A sum of squares for a Heisenberg magnet on a graph of eight sites and eleven bonds

Site i has spin sᵢ and spin vector Sᵢ (ħ = 1). Enclose the lowest eigenvalue E₀ of
  (a) H = S₁·S₂ + S₁·S₃ + S₂·S₄ + S₂·S₅ + S₃·S₄ + S₃·S₆ + S₃·S₇ + S₄·S₈ + S₅·S₆ + S₅·S₇ + S₅·S₈, with all spins 1/2
  (b) H = 3S₁·S₂ + S₁·S₃ + S₂·S₄ + S₂·S₅ + S₃·S₄ + 2S₃·S₆ + 2S₃·S₇ + 3S₄·S₈ + 2S₅·S₆ + 2S₅·S₇ + S₅·S₈, with all spins 1/2

Bounds are rounded outwards (lower ones down, upper ones up). Percentages come from the rounded numbers as printed.

(a) The aim is to write the energy as a constant plus squares A†A, whose means cannot be negative. Write [i j] for 4Sᵢ·Sⱼ. For spins ½, [i j]² = 3 − 2[i j] and [i j][j k] + [j k][i j] = 2[i k]. H is unchanged by the site permutations (6 7) and (1 8)(2 4)(3 5). Average the ground state over the group that these generate, and write ≃ between operators that then have equal means. Let K = 4H ≃ 2[1 2] + 2[1 3] + [2 4] + 2[2 5] + 4[3 6], and take
  A₁ = 10 + [2 5] + 2[5 6] + 2[5 7] + 2[5 8]
    A₁² = 139 + 18[2 5] + 32[5 6] + 32[5 7] + 32[5 8] + 4[2 6] + 4[2 7] + 4[2 8] + 8[6 7] + 8[6 8] + 8[7 8] ≃ 139 + 18[2 5] + 64[3 6] + 32[1 3] + 8[2 6] + 4[1 4] + 8[6 7] + 16[1 6]
  A₂ = 11 + [2 4] + [3 4] + 3[4 8] − [6 8]
    A₂² = 157 + 20[2 4] + 20[3 4] + 48[4 8] − 24[6 8] + 2[2 3] + 6[2 8] − 2[2 4][6 8] + 6[3 8] − 2[3 4][6 8] − 6[4 6] ≃ 157 + 20[2 4] + 20[2 5] + 48[1 2] − 24[1 6] + 2[2 3] + 6[1 4] − 2[1 6][2 4] + 6[1 5] − 2[1 6][2 5] − 6[2 6]
Let W = 3A₁² + 2A₂², and compare it with the energy term by term:
operator | coefficient in W | in 48K
[1 2] | 2·48 = 96 | 96
[1 3] | 3·32 = 96 | 96
[2 4] | 2·20 = 40 | 48
[2 5] | 3·18 + 2·20 = 94 | 96
[3 6] | 3·64 = 192 | 192
[2 6] | 3·8 + 2·(−6) = 12 | 0
[1 4] | 3·4 + 2·6 = 24 | 0
[6 7] | 3·8 = 24 | 0
[1 6] | 3·16 + 2·(−24) = 0 | 0
[2 3] | 2·2 = 4 | 0
[1 6][2 4] | 2·(−2) = −4 | 0
[1 5] | 2·6 = 12 | 0
[1 6][2 5] | 2·(−2) = −4 | 0
1 | 3·139 + 2·157 = 731 | 0
So 48K ≃ W − 731 + 8[2 4] + 2[2 5] − 12[2 6] − 24[1 4] − 24[6 7] − 4[2 3] + 4[1 6][2 4] − 12[1 5] + 4[1 6][2 5]. As ⟨W⟩ ≥ 0 and each bracket is −3 or 1, 4E₀ ≥ (−731 − 24 − 6 − 12 − 24 − 24 − 4 − 12 − 12 − 12)/48 = −287/16 = −17.9375.

For an upper bound, take 2a + 2b + c − d, where a = (1,2)(3,6)(4,8)(5,7), b = (1,2)(3,7)(4,8)(5,6), c = (1,3)(2,4)(5,6)(7,8), d = (1,7)(2,4)(3,6)(5,8) are products of singlets (↑↓ − ↓↑)/√2. Between two of them, Sᵢ·Sⱼ is −3/4 or 3/4 times the overlap if their bonds link i to j in an odd or even number of steps, and otherwise 0. So
  ⟨a|H|a⟩ = (3/4)(−1 − 1 − 1 − 1) = −3
  ⟨a|b⟩ = 1/2, ⟨a|H|b⟩ = (3/8)(−1 − 1 − 1 − 1 − 1 − 1) = −9/4
  ⟨a|c⟩ = 1/8, ⟨a|H|c⟩ = (3/32)(−1 − 1 − 1 + 1 − 1 − 1 − 1 − 1 − 1 − 1 + 1) = −21/32
  ⟨a|d⟩ = −1/4, ⟨a|H|d⟩ = (−3/16)(−1 − 1 − 1 − 1 − 1 − 1 − 1) = 21/16
  ⟨b|H|b⟩ = (3/4)(−1 − 1 − 1 − 1) = −3
  ⟨b|c⟩ = 1/4, ⟨b|H|c⟩ = (3/16)(−1 − 1 − 1 − 1 − 1 − 1 − 1) = −21/16
  ⟨b|d⟩ = −1/8, ⟨b|H|d⟩ = (−3/32)(−1 + 1 − 1 − 1 + 1 − 1 − 1 − 1 − 1 − 1 − 1) = 21/32
  ⟨c|H|c⟩ = (3/4)(−1 − 1 − 1) = −9/4
  ⟨c|d⟩ = 1/4, ⟨c|H|d⟩ = (3/16)(−1 − 1 − 1 + 1 − 1 + 1 − 1) = −9/16
  ⟨d|H|d⟩ = (3/4)(−1 − 1 − 1) = −9/4
and ⟨H⟩ = [4·(−3) + 8·(−9/4) + 4·(−21/32) − 4·(21/16) + 4·(−3) + 4·(−21/16) − 4·(21/32) − 9/4 − 2·(−9/16) − 9/4]/[4 + 8·(1/2) + 4·(1/8) − 4·(−1/4) + 4 + 4·(1/4) − 4·(−1/8) + 1 − 2·(1/4) + 1] = −163/44 ≤ −3.7045.

Hence −4.4844 ≤ E₀ ≤ −3.7045, a gap of 21% of the trial energy's depth below the spectrum's mean (at 0). Numerically (uncertified) E₀ ≈ −3.8384, so the lower bound has 83% of the slack.

(b) Average as before. Let K = 4H ≃ 6[1 2] + 2[1 3] + [2 4] + 2[2 5] + 8[3 6], and take
  A₁ = 3[1 4] + 2[2 4]
    A₁² = 39 − 18[1 4] + 12[1 2] − 8[2 4]
  A₂ = 12 + 2[2 4] − [4 7] + 4[4 8] − [7 8]
    A₂² = 210 + 40[2 4] − 34[4 7] + 66[4 8] − 34[7 8] − 4[2 7] + 16[2 8] − 4[2 4][7 8] ≃ 210 + 40[2 4] − 38[2 6] + 66[1 2] − 34[1 6] + 16[1 4] − 4[1 6][2 4]
  A₃ = 9 + [1 3] + [3 4] + 3[3 6] + 2[3 7]
    A₃² = 126 + 16[1 3] + 16[3 4] + 36[3 6] + 28[3 7] + 2[1 4] + 6[1 6] + 4[1 7] + 6[4 6] + 4[4 7] + 12[6 7] ≃ 126 + 16[1 3] + 16[2 5] + 64[3 6] + 2[1 4] + 10[1 6] + 10[2 6] + 12[6 7]
Let W = 5A₁² + 4A₂² + 15A₃²:
operator | in W | in 120K
[1 2] | 5·12 + 4·66 = 324 | 720
[1 3] | 15·16 = 240 | 240
[2 4] | 5·(−8) + 4·40 = 120 | 120
[2 5] | 15·16 = 240 | 240
[3 6] | 15·64 = 960 | 960
[1 4] | 5·(−18) + 4·16 + 15·2 = 4 | 0
[2 6] | 4·(−38) + 15·10 = −2 | 0
[1 6] | 4·(−34) + 15·10 = 14 | 0
[1 6][2 4] | 4·(−4) = −16 | 0
[6 7] | 15·12 = 180 | 0
1 | 5·39 + 4·210 + 15·126 = 2925 | 0
So 120K ≃ W − 2925 + 396[1 2] − 4[1 4] + 2[2 6] − 14[1 6] + 16[1 6][2 4] − 180[6 7]. Thus 4E₀ ≥ (−2925 − 1188 − 4 − 6 − 14 − 48 − 180)/120 = −291/8 = −36.375.

For an upper bound, take the state with
  S₃ + S₅ (spin 1) and S₆ + S₇ (spin 1) coupled to spin 0, with scalar product −2
  the singlets S₁·S₂ = S₄·S₈ = −3/4
In a group of sites at its largest spin p, Sᵢ acts as sᵢ/p times the group's spin, and an inner bond gives sᵢsⱼ. A bond between separate factors of the state gives ⟨Sᵢᶻ⟩⟨Sⱼᶻ⟩. This gives ⟨H⟩ = 3·(−3/4) + 2·(−1/2) + 2·(−1/2) + 3·(−3/4) + 2·(−1/2) + 2·(−1/2) = −17/2 = −8.5.

Hence −9.0938 ≤ E₀ ≤ −8.5, a gap of 7.0% of the trial energy's depth below the spectrum's mean (at 0). Numerically E₀ ≈ −8.6144, so the lower bound has 81% of the slack.